Randomly cut springs in a harmonic body-centred tetragonal lattice: the zero-point energy

Atoms of mass 1 on the infinite body-centred tetragonal lattice (square layers, each site above the centre of a square) have one displacement x each. A site has 4 in-plane bonds and 8 interlayer bonds. A bond costs ½K(x_i − x_j)², with K = 4 (in-plane) and 1 (interlayer). Independently, with probability 3/4, each bond is removed.
Bound the quantum ground-state energy per atom, e, with ħ = 1.

Bounds and ranges, including those in percent, are rounded outwards (lower ends down, upper ends up). Gaps and other percentages come from the printed bounds.

Let ξ = 1 or 0 be the factor on a bond's stiffness, so that ξ_k = ⟨ξᵏ⟩ = 1/4 for every k ≥ 1. With D the force-constant matrix in mass-weighted coordinates, e = ½ tr √D per atom. This is 2.4010 to 2.4012 if every ξ = 1, and 0 if every ξ = 0. It is jointly concave in the ξ's and, as a trace norm, jointly convex in their square roots. By Jensen's inequality, the uniform crystal with ξ = 1/4 gives e ≤ 1.201, and that with ξ = 1/16 = ⟨√ξ⟩² gives e ≥ 0.600. The latter is also the energy of two pure domains, up to rounding.

At most μ₀ = 1 mode per atom can have ω > 0. The moments μ_k = tr Dᵏ per atom are sums over closed walks on the springs. Staying on one has the weight K(1/m_i + 1/m_j), and stepping to another at the same atom ±K/m. Using one bond j times brings a factor ξ_j:
μ₁ = 24ξ₁ = 6
μ₂ = 144ξ₂ + 504ξ₁² = 135/2
μ₃ = 1056ξ₃ + 8784ξ₁ξ₂ + 8976ξ₁³ = 3813/4
μ₄ = 8256ξ₄ + 84864ξ₁ξ₃ + 37368ξ₂² + 313392ξ₁²ξ₂ + 132336ξ₁⁴ = 241875/16

Now 2e sums ω over the modes, and μ_k sums ω²ᵏ. By Hölder's inequality, e ≤ ½√(μ₀μ₁) ≤ 1.225 and e ≥ ½√(μ₁³/μ₂) ≥ 0.894. Polynomials that are nonnegative for ω ≥ 0 and have no odd power beyond ω, summed over the modes, do better:
(ω − 1.5)²(ω − 4)²(ω² + 11ω + 36.25) = ω⁶ − 42.5ω⁴ + 841.5625ω² − 1996.5ω + 1305 ≥ 0, so 3993e ≤ 1305μ₀ + 841.5625μ₁ − 42.5μ₂ + μ₃, or e ≤ 1.112.
ω(ω − 3)²(ω − 4)²(61ω³ + 854ω² + 4309ω + 8232) = 61ω⁸ − 3194ω⁶ + 64621ω⁴ − 762480ω² + 1185408ω ≥ 0, so 2370816e ≥ 762480μ₁ − 64621μ₂ + 3194μ₃ − 61μ₄, or e ≥ 0.985.

Such polynomials with n double roots need the moments up to μ_2n, and the best roots are Gauss nodes. The moments are exact, from an expansion in the fluctuations of ξ with the listed number of terms.
n | μ_2n/μ_(2n−1) | terms | e ≥ | e ≤ | gap/upper bound | seconds from n − 1 to n
2 | 15.9 | 941 | 0.998 | 1.111 | 10% | 0.004
3 | 18.1 | 23265 | 1.035 | 1.091 | 5.1% | 0.05
4 | 19.5 | 557706 | 1.050 | 1.083 | 3.0% | 2
In all, 1.050 ≤ e ≤ 1.083.

The random mixture lies 74.9% to 80.5% above two pure domains. At other probabilities, with n = 3:
probability | μ₁ | μ₂ | e ≥ | e ≤ | excess over domains
0.1 | 21.6 | 537.84 | 2.2635 | 2.2709 | 4.7% to 5.1%
0.25 | 18 | 391.5 | 2.0481 | 2.0575 | 13.7% to 14.3%
0.5 | 12 | 198 | 1.6236 | 1.6426 | 35.2% to 36.9%
0.9 | 2.4 | 19.44 | 0.5002 | 0.5296 | 108.3% to 120.6%